Delsarte–Yudin bounds for 139 particles on the sphere S² with the Riesz repulsion 1/√r

N = 139 classical particles lie on the unit sphere in ℝ³, and r is the chord between two. The energy E sums 1/√r over all 9591 pairs, and E₀ is its minimum.

Bounds are rounded outwards (lower ones down, upper ones up). Gaps come from the printed bounds, and shares of the gap are rounded so that they add up.

With t = x·y = 1 − r²/2, a pair has f(t) = 1/(2 − 2t)^(1/4). The zonal polynomials of S² are P₁ = t, P₂ = (3t² − 1)/2, P₃ = (5t³ − 3t)/2, P₄ = (35t⁴ − 30t² + 3)/8, P₅ = (63t⁵ − 70t³ + 15t)/8, P₆ = (231t⁶ − 315t⁴ + 105t² − 5)/16, P₇ = (429t⁷ − 693t⁵ + 315t³ − 35t)/16, … By the addition theorem, each structure factor S_k = 1 + (2/139) Σ_pairs P_k(t) is a sum of squares. For h = Σ c_k P_k,
E = 9660.5 c₀ − 69.5 h(1) + Σ_pairs (f − h) + 69.5 Σ_(k≥1) c_k S_k,
so E₀ ≥ 9660.5 c₀ − 69.5 h(1) if h ≤ f and c₁, c₂, … ≥ 0.

Where should h touch f? The uniform moments are ⟨t^j⟩ = 0, 1/3, 0, 1/5, 0, 1/7, 0, 1/9, 0, … If S₁ to S_m vanished, a particle's 138 partners would have Σ t^j = 139⟨t^j⟩ − 1 = −1, 136/3, −1, 134/5, −1, 132/7, −1, 130/9, −1, … up to j = m. Rule m, the Gauss or Radau quadrature for these sums, puts w partners at each root t of a polynomial. As f's derivatives are nonnegative, its Hermite interpolant there is an h ≤ f. Each has c_k ≥ 0, and proves E₀ ≥ 69.5 Σ w f. The last column is the rule's own 1 + Σ w P_(m+1)(t), which no real configuration can make negative. The table skips some m, and its entries are calculated from the unrounded t and w.
m | polynomial | t (w) | f(t) | lower bound | S_(m+1)
1 | 138t + 1 | −0.007 (138) | 0.8394 | 8050 | −68
2 | (t + 1)(411t − 133) | −1 (34.49), 0.324 (103.51) | 0.7071, 0.9272 | 8365 | −75
3 | 405t² + 6t − 133 | −0.581 (68.98), 0.566 (69.02) | 0.7500, 1.036 | 8564 | −52
4 | (t + 1)(665t² − 254t − 133) | −1 (15.33), −0.295 (70.69), 0.677 (51.98) | 0.7071, 0.7882, 1.116 | 8656 | −56
7 | 4305t⁴ + 140t³ − 3630t² − 60t + 357 | −0.862 (23.97), −0.345 (44.95), 0.329 (44.96), 0.846 (24.12) | 0.7198, 0.7808, 0.9291, 1.343 | 8793.0 | −38
14 | degree 8 | −1 (2.14), −0.889 (12.71), …, 0.450 (23.84), 0.749 (17.25), 0.935 (8.5) | 0.7071, 0.7173, …, 0.9763, 1.188, 1.667 | 8857.90 | −26
20 | degree 11 | −1 (1.09), −0.943 (6.58), …, 0.647 (14.39), 0.827 (10.57), 0.948 (6.08) | 0.7071, 0.7122, …, 1.091, 1.304, 1.757 | 8863.442 | −6.6
21 | degree 11 | −0.981 (3.36), −0.901 (7.67), …, 0.651 (14.06), 0.828 (10.44), 0.948 (6.05) | 0.7088, 0.7161, …, 1.094, 1.306, 1.758 | 8863.473 | 7.1
At m = 22, the rule has a root outside (−1, 1). Rule 21 has S₂₃ = 25, S₂₄ = −7.3, S₂₅ = −8.9, S₂₆ = 2.9, S₂₇ = −2.7.

For an explicit h of degree 7, round the nodes to −0.9, −0.9, −0.3, −0.3, 0.3, 0.3, 0.8, 0.8 (doubled where h is tangent). Calculated unrounded and shown to 5 decimals, f's divided differences are
order 0: 0.71623, 0.71623, 0.78751, 0.78751, 0.91932, 0.91932, 1.25743, 1.25743
order 1: 0.09424, 0.1188, 0.15144, 0.21969, 0.32833, 0.67622, 1.57179
order 2: 0.04093, 0.05441, 0.11374, 0.18107, 0.69578, 1.79114
order 3: 0.02247, 0.04944, 0.11223, 0.46792, 2.19071
order 4: 0.02247, 0.05233, 0.32336, 1.56618
order 5: 0.02488, 0.15943, 1.12984
order 6: 0.07915, 0.57083
order 7: 0.28922
h = 0.71623 + 0.09424(t + 0.9) + 0.04093(t + 0.9)² + 0.02247(t + 0.9)²(t + 0.3) + 0.02247(t + 0.9)²(t + 0.3)² + 0.02488(t + 0.9)²(t + 0.3)²(t − 0.3) + 0.07915(t + 0.9)²(t + 0.3)²(t − 0.3)² + 0.28922(t + 0.9)²(t + 0.3)²(t − 0.3)²(t − 0.8)
= 0.83976 + 0.20947t + 0.15913t² + 0.11725t³ − 0.1149t⁴ − 0.06693t⁵ + 0.36837t⁶ + 0.28922t⁷
= 0.92245 + 0.34754 P₁ + 0.21585 P₂ + 0.13985 P₃ + 0.08855 P₄ + 0.05083 P₅ + 0.02551 P₆ + 0.01079 P₇.
Here f − h = (t + 0.9)²(t + 0.3)²(t − 0.3)²(t − 0.8)² f⁽⁸⁾(ξ)/40320 ≥ 0, h(1) = 1.80137 and E₀ ≥ 8786.

Rule 21 violates S₂₄ ≥ 0. Linear programs go further, with h ≤ f proved in interval arithmetic.
degree | k > 21 held at S_k ≈ 0 | nearest shells t (w) with w ≥ 0.01, uncertified | lower bound | next S_k ≤ −0.002 (k ≤ 52) | seconds
24 | 24 | 0.651 (14.04), 0.828 (10.43), 0.948 (6.05) | 8863.475 | S₂₅ = −16 | 0.1
25 | 24, 25 | 0.652 (13.93), 0.829 (10.4), 0.948 (6.05) | 8863.480 | S₂₆ = −15 | 0.1
26 | 24, 25, 26 | 0.654 (13.74), 0.829 (10.35), 0.948 (6.04) | 8863.486 | S₂₇ = −16 | 0.2
27 | 24, 25, 26, 27 | 0.658 (13.3), 0.829 (10.28), 0.948 (6.03) | 8863.496 | S₂₈ = −15 | 0.1
52 | 23, 24, 25, 26, 27, 28, 29, 30, 31, 32, 33, 34, 35, 36, 37, 40, 41, 42, 43, 47, 48, 49, 50, 51, 52 | 0.798 (5.47), 0.847 (5.81), 0.948 (5.91) | 8863.583 | – | 0.4

The best of 815 numerical descents has, numerically, the point group C2, 70 kinds of site and the Delaunay coordinations 5 (×12), 6 (×127), with t from −1 to 0.958. Its verified energy gives 8863.583 ≤ E₀ ≤ 8863.897. Random positions average 9042.5, so the correlation energy (the amount that the upper bound saves) is 178.6. Relative to the correlation energy, the gap is 456% at degree 1, 279% at 2, 168% at 3, 116% at 4, 40% at 7, 3.4% at 14, 0.25% at 20, 0.24% at 21, 0.24% at 24, 0.23% at 25, 0.23% at 26, 0.22% at 27 and 0.18% at 52.

Of the remaining gap of 0.314, Σ (f − h) supplies 45.5% (all shares are uncertified, and from unrounded values). Here the trial's pairs are assigned to the relaxed optimum's nearest shell in t, for the first 7 of 23:
r | partners, relaxed | partners, trial | share of gap
0.322 | 5.91 | 5.91 | 41.7%
0.554 | 5.81 | 6 | 3.1%
0.635 | 5.47 | 5.54 | 0.3%
0.830 | 10.7 | 10.33 | 0.2%
0.929 | 4.67 | 5.25 | under 0.1%
1.034 | 2.08 | 3.27 | under 0.1%
1.095 | 12.7 | 11.05 | under 0.1%
The S_k supply 54.5%, with 31.2% from those that the next table leaves out. Forbidding P_k at degree 52 adds the last column to the relative gap. A 0 means zero within the solvers' tolerance.
k | c_k | relaxed S_k | trial S_k | share of gap | loss
1 | 0.385 | 0 | 6.8×10⁻¹¹ | under 0.1% | 947%
2 | 0.274 | 0 | 2.2×10⁻⁶ | under 0.1% | 391%
19 | 0.000772 | 0 | 0.050 | 0.9% | 0.25%
20 | 0.000220 | 0 | 0.35 | 1.7% | 0.046%
21 | 0 | 1.2 | 6.6 | 0% | 0
22 | 0 | 17 | 7.7 | 0% | 0
23 | 0.000117 | 0 | 1.2 | 3.3% | 0.0026%
24 | 0.000281 | 0 | 1.2 | 7.8% | 0.030%
25 | 0.000435 | 0 | 0.53 | 5.1% | 0.032%
27 | 0.000605 | 0 | 0.33 | 4.5% | 0.032%

No slack term can exceed the gap, so a ground state has every r ≥ 0.13 (by interval bounds on the last f − h; the trial's least is 0.290) and S₁ ≤ 0.314/(69.5c₁) ≤ 0.012, or |Σx| ≤ 1.3.